Inner projections for two electrons on a 3-sphere, with truncated Coulomb repulsion

Two electrons on the surface of a 3-sphere in ℝ⁴ have H = −½(∇₁² + ∇₂²) + V, with V = 3/(0.5 + r) along the chord r, for unit radius. E is the lowest level of symmetry ³Dᵉ, whose states are functions of r times x₁y₁ − x₂y₂.

Bounds are rounded outwards (lower ones down, upper ones up). Gaps come from the printed numbers.

Write the state as f(r) times the free state with orbital momenta 0 and 2. On f, H = 4 + K + V, and means ⟨…⟩ have the weight r⁴(4 − r²)^(3/2) on [0, 2]. Here Krᵏ = ¼k(k + 8) rᵏ − k(k + 3) rᵏ⁻², so Kr² = −10 + 5r² and Kr³ = −18r + (33/4)r³. Its levels are 0, 5, 12, … ⟨Krᵏ⟩ = 0 and ⟨r⟩ = μ = (4096/945)/π ≈ 1.379680 give ⟨r²⟩ = 2, ⟨r³⟩ = (24/11)μ, ⟨r⁴⟩ = 14/3, ⟨r⁵⟩ = (768/143)μ, ⟨r⁶⟩ = 12 and ⟨r⁷⟩ = (2048/143)μ.

Schwarz's inequality gives V ≥ |g⟩⟨g|/⟨g²/V⟩ for any g. Choosing g = (K − ε)f makes this weaker repulsion solvable: it lifts as many of K's levels above ε as the quadratic form G = ⟨fg⟩ + ⟨g²/V⟩ has negative directions. Try f = 1, with Kf = 0 and 1/V = (0.5 + r)/3:
⟨(0.5 + r)f²⟩ = ⟨1/2 + r⟩ = 1/2 + μ.
So G ≈ 0.62656ε² − ε, negative from 0 to 1.596. Hence E − 4 ≥ 1.596.

At ε = 1.629, one level must be lifted:
f = 1 + 0.17r² − 0.041r³
g = −3.329 + 0.738r + 0.57307r² − 0.271461r³
⟨fg⟩ ≈ ⟨−3.329 + 0.738r + 0.00714r² − 0.009512r³ + 0.0671639r⁴ − 0.06964424r⁵ + 0.0111299r⁶⟩ ≈ −2.39421
⟨g²/V⟩ ≈ ⟨1.84704 + 2.875146r − 2.183011r² − 0.6480789r³ + 0.8723684r⁴ − 0.07594446r⁵ − 0.09142892r⁶ + 0.02456369r⁷⟩ ≈ 2.39348.
G ≈ −0.00073 < 0, so E − 4 ≥ 1.629. Bazley's projection on 1, 2, 4, 8 and 16 of K's eigenfunctions gives 1.596, 1.6260, 1.62964, 1.6299001 and 1.62990945.

Building f from the first n of 1, r², r³, …, with Rayleigh–Ritz in the same, encloses E − 4. Gaps are relative to V's shift of this level, about 1.63.
n | lower | upper | gap | time
2 | 1.6260 | 1.6307 | 0.29% | 10 ms
3 | 1.62949 | 1.62996 | 0.029% | 10 ms
4 | 1.629861 | 1.629913 | 0.0032% | 10 ms
6 | 1.62990889 | 1.62990966 | 4.7×10⁻⁵% | 30 ms
8 | 1.629909616 | 1.629909630 | 8.6×10⁻⁷% | 40 ms
So 5.629909616 ≤ E ≤ 5.629909630.